Is there a bond in the 5gδ state of BeHe⁵⁺?

An electron in ℝ³ has H = −½Δ − 4/r_A − 2/r_B in atomic units, with A and B fixed R apart. In ξ = (r_A+r_B)/R and η = (r_B−r_A)/R, the level that becomes 5g in the united atom, 5gδ, has axial angular momentum m = 2, no node in ξ and 2 nodes in η. With its energy E(R), does W = E + 8/R have a well, or dip under its limit at infinite R?

Bounds are rounded outwards (lower ones down, upper ones up), with distances after "good to" rounded up. The percentage and the limit on t come from the printed numbers, and are rounded down.

3dδ, 4fδ and 5gδ never cross, so at large R they end at −8/9 (n = 3 on A), −1/2 (n = 4 on A) and −8/25 (n = 5 on A), 5gδ with parabolic numbers n₁ = 0, n₂ = 2. There W ≈ −8/25 + 6/R − 15/(2R²) (uncertified), which repels at long range through the charges 2 and 3 of the fragments.

With E = −2p²/R², 2r_Ar_B(H−E) is the sum of X = −∂(ξ²−1)∂ + 4/(ξ²−1) + p²(ξ²−1) − 6Rξ on ξ > 1 and Y = −∂(1−η²)∂ + 4/(1−η²) + p²(1−η²) − 2Rη on |η| < 1. X's lowest eigenvalue α and Y's third β grow with p and cancel at the level, so 5gδ lies above a trial energy exactly when α + β > 0 there. On Laguerre and Legendre series, X and Y are diagonal plus a sum of squares. Dropping the squares beyond a cut gives exact floors under α and β, and zeroing the coefficients beyond it gives ceilings. At R = 11, cuts at N Laguerre and L Legendre terms give:
N | L | W ≥ | W ≤ | above −8/25?
2 | 4 | −0.310 | 0.166 | yes
2 | 6 | 0.109 | 0.142 | yes
3 | 8 | 0.133 | 0.137 | yes

By the virial theorem the product RE falls as R grows, with slope −⟨−½Δ⟩. So a floor under E at R keeps W ≥ −8/25 inwards as far as (RE + 8)/(−8/25). From R = 100:
E(100) ≥ −0.341, so RW ≥ 100×(−0.341) + 8 = −26.1, good to 82.
E(82) ≥ −0.346, so RW ≥ 82×(−0.346) + 8 = −20.372, good to 64.
E(64) ≥ −0.354, so RW ≥ 64×(−0.354) + 8 = −14.656, good to 46.
E(46) ≥ −0.368, so RW ≥ 46×(−0.368) + 8 = −8.928, good to 28.
E(28) ≥ −0.402, so RW ≥ 28×(−0.402) + 8 = −3.256, good to 11.
E(11) ≥ −0.591, so RW ≥ 11×(−0.591) + 8 = 1.499, which isn't negative.
These 6 steps (40 ms) prove W ≥ −8/25 for all R ≤ 100. They exclude neither a well above −8/25 nor one beyond 100. The 6/R alone would allow steps of 6/(8/25) ≈ 18.8; the first is 18, and the shortest but the last 17.

At R = 11, E ≤ −0.5906 lies at least 0.27 under −8/25, which is at least 37.1% of the repulsion 8/11. Multiplying both charges by t and dividing R by t multiplies E by t² and the repulsion by t³, so 5gδ would dip under its limit for t < 0.371.